Cluster expansion of a lattice gas on the square bilayer: how to share the energy among clusters

The infinite square bilayer consists of the integer points (x, y, z) with z = 0 or 1, with metric R² = x² + y² + z². Each site has an occupation n = 0 or 1, and H = Σ V nᵢnⱼ + Σ W nᵢnⱼnₖ − Σ μ nᵢ, counting each pair once, with couplings labelled by symmetry class. W₁ acts on every image of the right triangle (0,0,0), (1,0,0), (0,0,1) (4 per site). W₂ acts on every image of the right triangle (0,0,0), (1,0,0), (0,1,0) (4 per site).

class | R² | example | pairs per site
1 | 1 | (0,0,0) to (1,0,0), Δz = 0 | 2
1′ | 1 | (0,0,0) to (0,0,1), Δz = ±1 | 1/2
2′ | 2 | (0,0,0) to (1,1,0), Δz = 0 | 2

Bound the ground-state energy per site, E₀, for (V₁, V₁′, V₂′, W₁, W₂, μ) = (5, 2, 1, 1, 1, 27), (4, 4, 2, 1, 1, 5) and (3, −2, 1, −1, 1, 16).

With spatial averages θ = ⟨n⟩, P = ⟨nᵢnⱼ⟩ and T = ⟨nᵢnⱼnₖ⟩, the energy per site is E = 2V₁P₁ + (1/2)V₁′P₁′ + 2V₂′P₂′ + 4W₁T₁ + 4W₂T₂ − μθ. If a cluster's energy ε averages to E over its symmetry images, then E₀ ≥ min ε. Equal shares divide each coefficient by the number of such terms in the cluster. Optimized shares, from a linear program, move weight between terms that are congruent under the lattice's symmetries. Consistent marginals also allow differences of congruent products that are not in H, which average to zero too. Every bound is checked exactly on all states. The clusters need not be nested, and a site's letter also stands for its value.

sites | cluster | terms in θ, P₁, P₁′, P₂′, T₁, T₂ | states up to symmetry
6 | a (0,−1,0), b (−1,0,0), c (0,0,0), d (1,0,0), e (0,1,0), f (0,0,1) | 6, 4, 1, 4, 4, 4 | 24
8 | a (0,0,0), b (1,0,0), c (0,1,0), d (1,1,0), e (0,0,1), f (1,0,1), g (0,1,1), k (1,1,1) | 8, 8, 4, 4, 16, 8 | 34
10 | a (0,−1,0), b (−1,0,0), c (0,0,0), d (1,0,0), e (0,1,0), f (0,−1,1), g (−1,0,1), k (0,0,1), l (1,0,1), m (0,1,1) | 10, 8, 5, 8, 16, 8 | 123
12 | a (0,0,0), b (1,0,0), c (2,0,0), d (0,1,0), e (1,1,0), f (2,1,0), g (0,0,1), k (1,0,1), l (2,0,1), m (0,1,1), o (1,1,1), p (2,1,1) | 12, 14, 6, 8, 28, 16 | 592

The 8-site cluster can be checked by hand. The table below lists its states up to symmetry, with their sums of the terms in θ, P₁, P₁′, P₂′, T₁, T₂, and their energies.
For (5, 2, 1, 1, 1, 27), equal shares for (θ, P₁, P₁′, P₂′, T₁, T₂) are (−27/8, 5/4, 1/4, 1/2, 1/4, 1/2), which gives ε₁ ≥ −25/2.
For (4, 4, 2, 1, 1, 5), equal shares are (−5/8, 1, 1/2, 1, 1/4, 1/2), which gives ε₂ ≥ −5/4.
For (3, −2, 1, −1, 1, 16), equal shares are (−2, 3/4, −1/4, 1/2, −1/4, 1/2), which gives ε₃ ≥ −39/4.

abcdefgk | sums of its terms | 8ε₁ | 8ε₂ | 4ε₃
00000000 | 0, 0, 0, 0, 0, 0 | 0 | 0 | 0
00000001 | 1, 0, 0, 0, 0, 0 | −27 | −5 | −8
00000011 | 2, 1, 0, 0, 0, 0 | −44 | −2 | −13
00000110 | 2, 0, 0, 1, 0, 0 | −50 | −2 | −14
00000111 | 3, 2, 0, 1, 0, 1 | −53 | 13 | −14
00001111 | 4, 4, 0, 2, 0, 4 | −44 | 44 | −8
00010001 | 2, 0, 1, 0, 0, 0 | −52 | −6 | −17
00010010 | 2, 0, 0, 0, 0, 0 | −54 | −10 | −16
00010011 | 3, 1, 1, 0, 1, 0 | −67 | −1 | −23
00010110 | 3, 0, 0, 1, 0, 0 | −77 | −7 | −22
00010111 | 4, 2, 1, 1, 2, 1 | −74 | 16 | −25
00011000 | 2, 0, 0, 0, 0, 0 | −54 | −10 | −16
00011001 | 3, 0, 1, 1, 0, 0 | −75 | −3 | −23
00011010 | 3, 1, 0, 0, 0, 0 | −71 | −7 | −21
00011011 | 4, 2, 1, 1, 1, 1 | −76 | 14 | −24
00011110 | 4, 2, 0, 1, 0, 1 | −80 | 8 | −22
00011111 | 5, 4, 1, 2, 2, 4 | −65 | 47 | −19
00110011 | 4, 2, 2, 0, 4, 0 | −76 | 12 | −32
00110101 | 4, 2, 1, 0, 2, 0 | −82 | 4 | −29
00110110 | 4, 1, 1, 1, 1, 0 | −90 | 2 | −29
00110111 | 5, 3, 2, 1, 5, 1 | −83 | 29 | −34
00111100 | 4, 2, 0, 0, 0, 0 | −88 | −4 | −26
00111101 | 5, 3, 1, 1, 2, 1 | −91 | 19 | −30
00111111 | 6, 5, 2, 2, 6, 4 | −72 | 62 | −29
01100110 | 4, 0, 2, 2, 0, 0 | −96 | 4 | −30
01100111 | 5, 2, 2, 2, 2, 1 | −95 | 23 | −32
01101001 | 4, 0, 0, 2, 0, 0 | −100 | −4 | −28
01101011 | 5, 2, 1, 2, 2, 1 | −97 | 19 | −31
01101111 | 6, 4, 2, 3, 4, 4 | −82 | 58 | −28
01110111 | 6, 4, 3, 2, 8, 2 | −84 | 54 | −39
01111011 | 6, 4, 2, 2, 6, 2 | −90 | 46 | −36
01111110 | 6, 4, 2, 2, 4, 2 | −94 | 42 | −34
01111111 | 7, 6, 3, 3, 10, 5 | −71 | 89 | −35
11111111 | 8, 8, 4, 4, 16, 8 | −48 | 136 | −36

For (5, 2, 1, 1, 1, 27), take particles only where x + y + z ≡ 0 mod 2 (4-site cell). Its moments (θ, P₁, P₁′, P₂′, T₁, T₂) are (1/2, 0, 0, 1/2, 0, 0), so E₀ ≤ −25/2. The table gives a lowest state of each cluster under equal shares, and its lower bounds. Gaps, in brackets, are relative to the ordering energy (a uniformly random configuration’s energy minus this one’s), −37/4 + 25/2 = 13/4. Consistent marginals gain nothing over optimized shares on these clusters. An entry “same” repeats the bound to its left.

sites | lowest state | equal | optimized
6 | 110111 | −41/2 (246%) | −66/5 (22%)
8 | 01101001 | −25/2 | same
10 | 1101111011 | −94/5 (194%) | −13 (15%)
12 | 101101101101 | −40/3 (26%) | −25/2

So E₀ = −25/2. On 6 sites equal shares pick 110111, which, averaged over the cluster's symmetries, gives ⟨c⟩ = 0 but ⟨f⟩ = 1, although these are congruent.

For (4, 4, 2, 1, 1, 5), take particles only at (0,0,0), (1,0,1), with periods (2,0,0), (0,2,0) (8-site cell). Its moments are (1/4, 0, 0, 0, 0, 0), so E₀ ≤ −5/4. Gaps, in brackets, are relative to the ordering energy, 2 + 5/4 = 13/4. Consistent marginals gain nothing over optimized shares on these clusters.

sites | lowest state | equal | optimized
6 | 010101 | −5/2 (38%) | −5/3 (13%)
8 | 00010010 | −5/4 | same
10 | 0101010001 | −2 (23%) | −5/3 (13%)
12 | 000101101000 | −5/3 (13%) | −5/4

So E₀ = −5/4.

For (3, −2, 1, −1, 1, 16), take vacancies only at (0,0,0), (0,0,1), with periods (2,0,0), (0,2,0) (8-site cell). Its moments are (3/4, 1/2, 3/4, 1/2, 1/2, 1/4), so E₀ ≤ −39/4. Gaps, in brackets, are relative to the ordering energy, −25/4 + 39/4 = 7/2. Consistent marginals gain nothing over optimized shares on these clusters.

sites | lowest state | equal | optimized
6 | 110111 | −34/3 (45%) | −10 (7.1%)
8 | 01110111 | −39/4 | same
10 | 1101111011 | −58/5 (53%) | −10 (7.1%)
12 | 101111101111 | −463/42 (36%) | −39/4

So E₀ = −39/4.

The linear programs for the two largest clusters took 0.06 s on 10 sites and 0.2 s on 12 sites.